The Hartree–Fock weight in 4-cyanopyridine, from energy moments

4-Cyanopyridine, C₆H₄N₂, is the planar ring N–CH–CH–C(CN)–CH–CH, numbered 1 to 6 in that order, with C7–N8 on C4. The ring atoms lie on a circle in the yz plane, with z pointing from its centre to N1 and numbers increasing from +z towards +y, and outside bonds are radial. Its bonds, and their symmetric copies, are N1–C2 = 1.33, C2–C3 = 1.40, C3–C4 = 1.41, C4–C7 = 1.44, C7–N8 = 1.16 and C–H = 1.09 Å. Ĥ is the Coulomb Hamiltonian of 8 π electrons (46 more are frozen) in 8 orbitals: π₁² π₂² π₃² π₄² of Hartree–Fock (RHF) in cc-pVDZ, and the 4 virtual π combinations closest to the STO-3G space. Its rounded integrals define a finite-basis problem, not the continuum one. Energies are in mEh, with totals counted from E(RHF) = −338.448 Eh. The Fock levels are π₁ −576 (18% each on C4 and N1), π₂ −507 (35% on C7), π₃ −393 (28% on C4), π₄ −372 (26% each on C3 and C5), π₅ 141 (25% on C4), π₆ 198 (26% each on C2 and C6), π₇ 332 (31% on C7) and π₈ 450 (23% on C4). Percentages are uncertified weights of orbitals on atoms and, below, of vectors in excitations i → a of the RHF determinant (only the largest are listed).

ψ is the lowest of 924 ¹A₁ states (in C₂v), with energy E₀. Bound w = |⟨Φ|ψ⟩|², for the RHF determinant Φ, from its Lanczos coefficients a_k (diagonal) and b_k, which encode its energy moments, and a sharp floor under the second level. Bounds are rounded outwards. Widths are taken from the printed bounds; other table entries, intermediate steps and diagnostics use unrounded values.

As exceptions, (V/D)², the share of the variance and the share of the slack come from the printed numbers.

The second ¹A₁ level (16% π₃² → π₅²), rounded down, is β = 256. A verified Cholesky factorization of Ĥ − β plus a rank-one term proves that only ψ lies below it (this step needs the whole matrix, and is not timed below). So w is Φ's whole weight below 256. These are the heaviest excitations in ψ, each with the norm V and mean energy D of its part of ĤΦ, and the first-order weight (V/D)² (all uncertified):
excitation | coupling V | energy D | (V/D)² | weight in ψ
π₃ π₄ → π₅ π₆ | 83 | 716 | 0.013 | 0.019
π₄² → π₆² | 81 | 651 | 0.015 | 0.017
π₃² → π₅² | 63 | 622 | 0.010 | 0.014
π₂ π₃ → π₅ π₇ | 75 | 1023 | 0.0054 | 0.011
π₁ π₃ → π₅ π₈ | 73 | 1221 | 0.0036 | 0.0080

Their V² make up 36% of the variance, b₁² = 282.50². With a₁ = 0, Cantelli's inequality gives w ≥ 256²/(256² + 282.50²) ≈ 0.450. Next, a₂ = 878.05, so the Ritz values are 439.025 ∓ √(439.025² + 282.50²) = −83.04 and 961.09. As E₀ is below the first, averaging (Ĥ − 961.09)² in Φ gives w ≤ (282.50² + 961.09²)/1044.13² ≈ 0.921 (Gauss). For the other side, the pivots of the Lanczos matrix minus β start from d₁ = −256, with d₂ = 878.05 − 256 + 282.50²/256 = 933.8. Closing the chain with a* = β + b₂²/d₂ = 256 + 441.41²/933.8 = 464.7 makes β an eigenvalue, with the levels −120, 256 and 1206.7 (Gauss–Radau) and the lowest eigenvector (1, −0.4249, 0.3208). No spectrum with these moments has less weight below β (Chebyshev–Markov–Stieltjes), so w ≥ 1/(1 + 0.4249² + 0.3208²) ≈ 0.779.

Repeating this for 8 steps (12 ms to find a_k and b_k), the lowest levels also enclose E₀ (Lehmann, Ritz). The last column uses the uncertified w = 0.8741:
k | a_k | b_k | d_k | a* | E₀ ≥ | E₀ ≤ | w ≥ | w ≤ | width/(1 − w)
1 | 0 | 282 | −256 | −56 | −311.8 | 0 | 0.450 | 1 | 4.4
2 | 878 | 441 | 934 | 465 | −120.1 | −83.0 | 0.779 | 0.921 | 1.1
3 | 1403 | 695 | 939 | 771 | −102.8 | −94.7 | 0.848 | 0.892 | 0.35
4 | 1701 | 803 | 930 | 948 | −99.8 | −97.6 | 0.865 | 0.880 | 0.12
5 | 2168 | 928 | 1220 | 961 | −98.90 | −98.32 | 0.8710 | 0.8757 | 0.037
6 | 2303 | 796 | 1341 | 728 | −98.62 | −98.49 | 0.8734 | 0.8745 | 0.0087
7 | 1965 | 840 | 1237 | 826 | −98.555 | −98.529 | 0.87396 | 0.87424 | 0.0022
8 | 1971 | 953 | 1144 | 1049 | −98.5444 | −98.5370 | 0.874075 | 0.874163 | 0.00070

At k = 3, 59% of the slack is in the lower bound, whose spectrum puts 0.082 at 256. The true second level has 0.00052, and the heaviest excited levels have 0.015 at 404 (22% π₃ π₄ → π₅ π₆), 0.025 at 430 (16% π₃² → π₅²) and 0.011 at 452 (9.4% π₂ π₄ → π₅ π₆), uncertified. Lowering β to 79 or −28 would leave w ≥ 0.762 or 0.442. Knowing E₀ = −98.54 would give Eckart's w ≥ 256/354.54 ≈ 0.722, and Gordon's w ≤ 1/(1 + (98.54/282.50)²) ≈ 0.892, and then [0.855, 0.878] at k = 2, [0.8698, 0.8749] at k = 3 and [0.8729, 0.8743] at k = 4.